Projector identities for a valence-bond solid on a graph of five sites and five bonds

H is a sum over bonds i–j of polynomials in x = Sᵢ·Sⱼ (ħ = 1). Enclose its lowest eigenvalue E₀ for
  (a) spins 1, 1, 3/2, 1, 1/2, with x² + 5x on 1–2; 2x² + 8x on 1–3, 2–3; 2x² + 9x on 3–4; x on 4–5
  (b) spins 1, 1, 2, 5/2, 3/2, with x² + 5x on 1–2; x² + 4x on 1–3, 2–3; 2x³ + 31x² + 151x on 3–4; 4x on 4–5
  (c) spins 1, 1, 3/2, 1, 1/2, with x² + 5x on 1–2; 2x² + 8x on 1–3, 2–3; 2x² + 6x on 3–4; x on 4–5

Bounds are rounded outwards (lower ones down, upper ones up). Percentages come from the rounded numbers as printed.

(a) On a bond of total spin S, x = [S(S+1) − sᵢ(sᵢ+1) − sⱼ(sⱼ+1)]/2, which gives each term's whole spectrum:
bonds | S | x | term
1–2 | 0, 1, 2 | −2, −1, 1 | −6, −4, 6
1–3, 2–3 | 1/2, 3/2, 5/2 | −5/2, −1, 3/2 | −15/2, −6, 33/2
3–4 | 1/2, 3/2, 5/2 | −5/2, −1, 3/2 | −10, −7, 18
4–5 | 1/2, 3/2 | −1, 1/2 | −1, 1/2
The least values give E₀ ≥ −6 + 2·(−15/2) − 10 − 1 = −32.

Following Affleck, Kennedy, Lieb and Tasaki, split each spin s into 2s spins ½, put m singlets on each bond, and symmetrize each site. A bond then has S ≤ sᵢ + sⱼ − m. Expanding this state in coherent states shows that its ⟨x⟩ is (sᵢ + 1)(sⱼ + 1) times the mean of Ωᵢ·Ωⱼ for unit vectors with the weight Π(1 − Ωᵢ·Ωⱼ)ᵐ. On a bond in no loop, that mean is −m/(m + 2). On a loop of L single bonds it is (u + uᴸ⁻¹)/(1 + 3uᴸ), with u = −1/3. In the valence-bond state,
  1–2: m = 1 and S ≤ 1, so (x + 2)(x + 1) = x² + 3x + 2 vanishes and the term is −2 + 2x, with ⟨x⟩ = 2·2·(−1/4) = −1
  1–3, 2–3: m = 1 and S ≤ 3/2, so (2x + 5)(x + 1) = 2x² + 7x + 5 vanishes and the term is −5 + x, with ⟨x⟩ = 2·(5/2)·(−1/4) = −5/4
  3–4: m = 1 and S ≤ 3/2, so (2x + 5)(x + 1) = 2x² + 7x + 5 vanishes and the term is −5 + 2x, with ⟨x⟩ = 2·(5/2)·(−1/3) = −5/3
  4–5: m = 1 and S ≤ 1/2, so x = −1 and the term is −1
This gives ⟨H⟩ = −4 + 2·(−25/4) − 25/3 − 1 = −155/6 ≤ −25.8333.

Hence −32 ≤ E₀ ≤ −25.8333, a gap of 28% of the combined range of the leftover multiples of x (22). Numerically (uncertified) E₀ ≈ −25.9403, so the lower bound has 98% of the slack.

(b) The spectra are
bonds | S | x | term
1–2 | 0, 1, 2 | −2, −1, 1 | −6, −4, 6
1–3, 2–3 | 1, 2, 3 | −3, −1, 2 | −3, −3, 12
3–4 | 1/2, 3/2, 5/2, 7/2, 9/2 | −7, −11/2, −3, 1/2, 5 | −224, −451/2, −228, 167/2, 1780
4–5 | 1, 2, 3, 4 | −21/4, −13/4, −1/4, 15/4 | −21, −13, −1, 15
The least values give E₀ ≥ −6 + 2·(−3) − 228 − 21 = −261.

In the valence-bond state,
  1–2: m = 1 and S ≤ 1, so (x + 2)(x + 1) = x² + 3x + 2 vanishes and the term is −2 + 2x, with ⟨x⟩ = 2·2·(−1/4) = −1
  1–3, 2–3: m = 1 and S ≤ 2, so (x + 3)(x + 1) = x² + 4x + 3 vanishes and the term is −3
  3–4: m = 2 and S ≤ 5/2, so (x + 7)(2x + 11)(x + 3) = 2x³ + 31x² + 152x + 231 vanishes and the term is −231 − x, with ⟨x⟩ = 3·(7/2)·(−1/2) = −21/4
  4–5: m = 3 and S ≤ 1, so x = −21/4 and the term is −21
This gives ⟨H⟩ = −4 + 2·(−3) − 903/4 − 21 = −1027/4 = −256.75.

Hence −261 ≤ E₀ ≤ −256.75, a gap of 24% of the combined range of the leftover multiples of x (18). Numerically E₀ ≈ −256.8604, so the lower bound has 97% of the slack.

(c) The spectra are
bonds | S | x | term
1–2 | 0, 1, 2 | −2, −1, 1 | −6, −4, 6
1–3, 2–3 | 1/2, 3/2, 5/2 | −5/2, −1, 3/2 | −15/2, −6, 33/2
3–4 | 1/2, 3/2, 5/2 | −5/2, −1, 3/2 | −5/2, −4, 27/2
4–5 | 1/2, 3/2 | −1, 1/2 | −1, 1/2
The least values give E₀ ≥ −6 + 2·(−15/2) − 4 − 1 = −26.

In the valence-bond state,
  1–2: m = 1 and S ≤ 1, so (x + 2)(x + 1) = x² + 3x + 2 vanishes and the term is −2 + 2x, with ⟨x⟩ = 2·2·(−1/4) = −1
  1–3, 2–3: m = 1 and S ≤ 3/2, so (2x + 5)(x + 1) = 2x² + 7x + 5 vanishes and the term is −5 + x, with ⟨x⟩ = 2·(5/2)·(−1/4) = −5/4
  3–4: m = 1 and S ≤ 3/2, so (2x + 5)(x + 1) = 2x² + 7x + 5 vanishes and the term is −5 − x, with ⟨x⟩ = 2·(5/2)·(−1/3) = −5/3
  4–5: m = 1 and S ≤ 1/2, so x = −1 and the term is −1
This gives ⟨H⟩ = −4 + 2·(−25/4) − 10/3 − 1 = −125/6 ≤ −20.8333.

Hence −26 ≤ E₀ ≤ −20.8333, a gap of 29% of the combined range of the leftover multiples of x (18). Numerically E₀ ≈ −20.8595, so the lower bound has over 99% of the slack.